A decomino in the magnetic field B = 2

■ ■ · ·
■ ■ · ·
■ ■ · ·
■ ■ ■ ■

These unit squares have the origin at the picture's lower left corner. Bound the lowest eigenvalue λ₁ of the continuum (−i∇ − A)², with curl A = B and hard walls.

Bounds, including that on |A|, are rounded outwards (lower ones down, upper ones up). Percentages come from the printed bounds.

The flux is 2×10/2π = 3.18 quanta. Take A = B(−0.1x − 0.5y + 1, 0.5x + 0.1y − 0.8).

hull corner | A/B | squared
(0, 0) | (1, −0.8) | 1.64
(4, 0) | (0.6, 1.2) | 1.8
(4, 1) | (0.1, 1.3) | 1.7
(2, 4) | (−1.2, 0.6) | 1.8
(0, 4) | (−1, −0.4) | 1.16

So |A| ≤ 1.35B, and by the triangle inequality no √λₙ moves faster than 1.35 per unit of B. If the bound so carried for level n exceeds Ritz value n − 1, Lehmann–Goerisch restores tight lower bounds below n. Each step thus spends at least one level. At B = 0, where Lehmann–Goerisch starts the chain from Liu's bound on a higher level, 3.0473 ≤ λ₁ ≤ 3.0474. Each row carries one bound to the next field, checks it against the Ritz value below it, and encloses λ₁ there.

at the old B | new B | carried bound | Ritz | λ₁
λ₃₁ ≥ 47.89 | 0.02 | (√47.89 − 0.027)² ≥ 47.51 | λ₃₀ ≤ 46.79 | 3.047 to 3.048
λ₂₉ ≥ 44.91 | 0.04 | (√44.91 − 0.027)² ≥ 44.54 | λ₂₈ ≤ 43.74 | 3.047 to 3.048
λ₂₄ ≥ 40.39 | 0.06 | (√40.39 − 0.027)² ≥ 40.04 | λ₂₃ ≤ 39.35 | 3.047 to 3.048
λ₂₂ ≥ 37.87 | 0.1 | (√37.87 − 0.054)² ≥ 37.20 | λ₂₁ ≤ 36.57 | 3.048 to 3.049
λ₂₁ ≥ 36.27 | 0.26 | (√36.27 − 0.216)² ≥ 33.71 | λ₂₀ ≤ 32.88 | 3.054 to 3.055
λ₁₈ ≥ 31.39 | 0.4 | (√31.39 − 0.189)² ≥ 29.30 | λ₁₇ ≤ 28.85 | 3.063 to 3.064
λ₁₇ ≥ 28.70 | 0.54 | (√28.70 − 0.189)² ≥ 26.71 | λ₁₆ ≤ 26.45 | 3.077 to 3.078
λ₁₆ ≥ 26.26 | 0.56 | (√26.26 − 0.027)² ≥ 25.98 | λ₁₅ ≤ 25.59 | 3.079 to 3.080
λ₁₅ ≥ 25.47 | 0.66 | (√25.47 − 0.135)² ≥ 24.12 | λ₁₄ ≤ 23.82 | 3.092 to 3.093
λ₁₃ ≥ 23.25 | 0.7 | (√23.25 − 0.054)² ≥ 22.73 | λ₁₂ ≤ 22.38 | 3.098 to 3.099
λ₁₂ ≥ 22.28 | 0.84 | (√22.28 − 0.189)² ≥ 20.53 | λ₁₁ ≤ 20.25 | 3.120 to 3.121
λ₁₁ ≥ 20.22 | 1.06 | (√20.22 − 0.297)² ≥ 17.63 | λ₁₀ ≤ 17.48 | 3.163 to 3.164
λ₁₀ ≥ 17.44 | 1.12 | (√17.44 − 0.081)² ≥ 16.77 | λ₉ ≤ 16.55 | 3.176 to 3.177
λ₉ ≥ 16.52 | 1.26 | (√16.52 − 0.189)² ≥ 15.01 | λ₈ ≤ 14.92 | 3.210 to 3.211
λ₈ ≥ 14.85 | 1.46 | (√14.85 − 0.27)² ≥ 12.84 | λ₇ ≤ 12.74 | 3.266 to 3.267
λ₇ ≥ 12.68 | 1.54 | (√12.68 − 0.108)² ≥ 11.92 | λ₆ ≤ 11.77 | 3.290 to 3.291
λ₅ ≥ 11.35 | 1.66 | (√11.35 − 0.162)² ≥ 10.28 | λ₄ ≤ 10.06 | 3.329 to 3.330
λ₄ ≥ 10.02 | 2 | (√10.02 − 0.459)² ≥ 7.324 | λ₃ ≤ 7.292 | 3.45396 to 3.45405

After 18 steps with 751 quintic functions (5.3 s), 3.45396 ≤ λ₁ ≤ 3.45405, a width of 0.022% of the magnetic shift, which is about 3.45405 − 3.0473 = 0.40675. Also 4.908 ≤ λ₂ ≤ 4.910 and 7.243 ≤ λ₃ ≤ 7.292. The Landau bound λ₁ ≥ B reaches 58% of λ₁, and the diamagnetic bound, which is the field-free 3.0473, reaches 88%. Uncertified, the field-free state has the position covariance C ≈ [0.135, −0.012; −0.012, 0.544], so its shift B² det C/tr C ≈ 0.432 in the best linear gauge is 1.06 times the true one.